Barta bounds for the 4fπ level of ClLi¹⁹⁺ at R = 0.6

An electron in ℝ³ has H = −½Δ − 17/r_A − 3/r_B in atomic units, with A and B fixed 0.6 apart. With ξ = (r_A+r_B)/0.6 and η = (r_B−r_A)/0.6, 4fπ is ρe^(iφ)f(ξ)g(η), in cylindrical ρ and φ, where f has no node and g has 2 nodes. We enclose its energy E without any integral.

Bounds are rounded outwards (lower ones down, upper ones up). Gaps come from the printed bounds.

For E = −(50/9)p², 2r_Ar_B(H−E) acts on fg as the sum of
X = −(ξ²−1)∂² − 4ξ∂ + p²(ξ²−1) − 12ξ and Y = −(1−η²)∂² + 4η∂ + p²(1−η²) − 8.4η.
X's lowest eigenvalue α and Y's third β grow with p and cancel at 4fπ, so α + β ≥ 0 at some p proves E ≥ −(50/9)p². Barta's inequality, applied between the nodes, keeps them within the ranges of Xf/f and Yg/g for trial functions with the right numbers of nodes. These ratios have poles unless Xf and Yg vanish at the nodes.

From below, take p = 1.53, t = (ξ−1)/(ξ+1) in [0,1), and f = (ξ+1)^(1.922) e^(−1.53ξ)h(t). Then Xf/f has the term (3.06×3.922 − 12)ξ ≥ 0.00132, and the rest is −9.7253 − 5.6161t − [t(1−t)²h″ + (2 − 4.276t − 3.844t²)h′]/h. Put h = exp(∫v dt) with v = 0.769. That makes the rest
−11.2633 − 2.9192t + 4.1388t² − 0.5914t³,
whose turning and end values are −11.2633 at t = 0, −11.8075 at 0.38 and −10.6351 at 1. Adding the ξ term's 0.00132, α ≥ −11.807.
Put g = (η+0.119)(η−0.667)exp(∫v dη) with v = ℓ + (η+0.119)(η−0.667)(−0.028 + 0.004η), where ℓ ≈ 1.0460 + 0.1272η has the least degree that makes Yg vanish at −0.119 and 0.667. Then Yg/g = 2.3409 − 8.4η − 2.3409η² − (1−η²)(1.2410 + 0.2379η − 0.0311η² − 0.0002η³ + 0.0020η⁴ − 0.0002η⁵ + (2×10⁻⁵)η⁶) + 4η(1.0482 + 0.1423η − 0.0302η² + 0.004η³) − (−10.7236 − 4.4398η − 0.5237η² + 0.1164η³ − 0.016η⁴), the last bracket coming from differentiating the factor (η+0.119)(η−0.667). That is
11.8235 − 0.0052η + 0.0239η² + 0.0009η³ − 0.0011η⁴ + (4×10⁻⁵)η⁵ + 0.0020η⁶ − 0.0002η⁷ + (2×10⁻⁵)η⁸,
whose turning and end values are 11.8528 at η = −1, 11.8232 at 0.11 and 11.8438 at 1. So β ≥ 11.823, α + β ≥ 0.016, and E ≥ −(50/9)(1.53)² ≥ −13.005. Here and below, coefficients are shown rounded, but each step and value uses the exact ones.

From above, take p = 1.47, and f = (ξ+1)^(2.081) e^(−1.47ξ)h(t). Then Xf/f has the term (2.94×4.081 − 12)ξ ≤ −0.00186, and the rest is −10.280 − 6.412t − [t(1−t)²h″ + (2 − 3.718t − 4.162t²)h′]/h. Put h = exp(∫v dt) with v = 0.814. That makes the rest
−11.908 − 4.048t + 4.713t² − 0.663t³,
whose turning and end values are −11.908 at t = 0, −12.838 at 0.48 and −11.905 at 1. Adding the ξ term's −0.00186, α ≤ −11.90.
Put g = (η+0.118)(η−0.666)exp(∫v dη) with v = ℓ + (η+0.118)(η−0.666)(−0.023 + 0.003η), where ℓ ≈ 1.049 + 0.105η has the least degree that makes Yg vanish at −0.118 and 0.666. Then Yg/g = 2.161 − 8.4η − 2.161η² − (1−η²)(1.220 + 0.197η − 0.029η² + 0.0005η³ + 0.001η⁴ − 0.0001η⁵ + (9×10⁻⁶)η⁶) + 4η(1.050 + 0.117η − 0.025η² + 0.003η³) − (−10.801 − 4.404η − 0.432η² + 0.095η³ − 0.012η⁴)
= 11.742 + 0.009η − 0.011η² + 0.002η³ − 0.006η⁴ + 0.0007η⁵ + 0.001η⁶ − 0.0001η⁷ + (9×10⁻⁶)η⁸,
whose turning and end values are 11.714 at η = −1, 11.743 at 0.38 and 11.737 at 1. So β ≤ 11.75, α + β ≤ −0.15, and E ≤ −(50/9)(1.47)² ≤ −12.00.

At p = 1.53, α's floor −11.807 becomes −15.35 without the coefficient 0.769. At p = 1.53, β's floor 11.823 becomes 10.46 with the node −0.119 at −0.169, 9.52 with the node −0.119 at −0.069, 7.10 with the node 0.667 at 0.617, 8.63 with the node 0.667 at 0.717, 11.68 without the coefficient −0.028 and 11.822 without the coefficient 0.004. Without (ξ+1)^(1.922), Xf/f would fall like −5.88ξ and give no bound.

Tuning p, the nodes and the polynomials in the two exponents, of the listed degrees in t and η, gives these bounds on E. It starts from a fit to the finite-difference results below. The slack is how far the floors lie under α and β at the true p.
degrees | lower | upper | gap/(−E) | slack under α, β | time
0, 2 | −16.2 | −10.0 | 48% | 4, 0.08 | 50 ms
0, 3 | −16.1 | −10.0 | 47% | 4, 0.006 | 60 ms
1, 4 | −12.98 | −12.18 | 6.2% | 0.07, 4×10⁻⁵ | 80 ms
1, 5 | −12.98 | −12.18 | 6.2% | 0.07, 4×10⁻⁵ | 0.1 s
2, 6 | −12.933 | −12.895 | 0.29% | 0.02, 8×10⁻⁶ | 0.1 s
3, 8 | −12.9148 | −12.9086 | 0.048% | 0.0009, <10⁻⁶ | 0.1 s
4, 10 | −12.91413 | −12.91362 | 0.0039% | 0.0003, <10⁻⁶ | 0.1 s

Finite differences, uncertified, give E ≈ −12.9138 and α = −β ≈ −11.83, with g vanishing at η ≈ −0.119 and 0.667.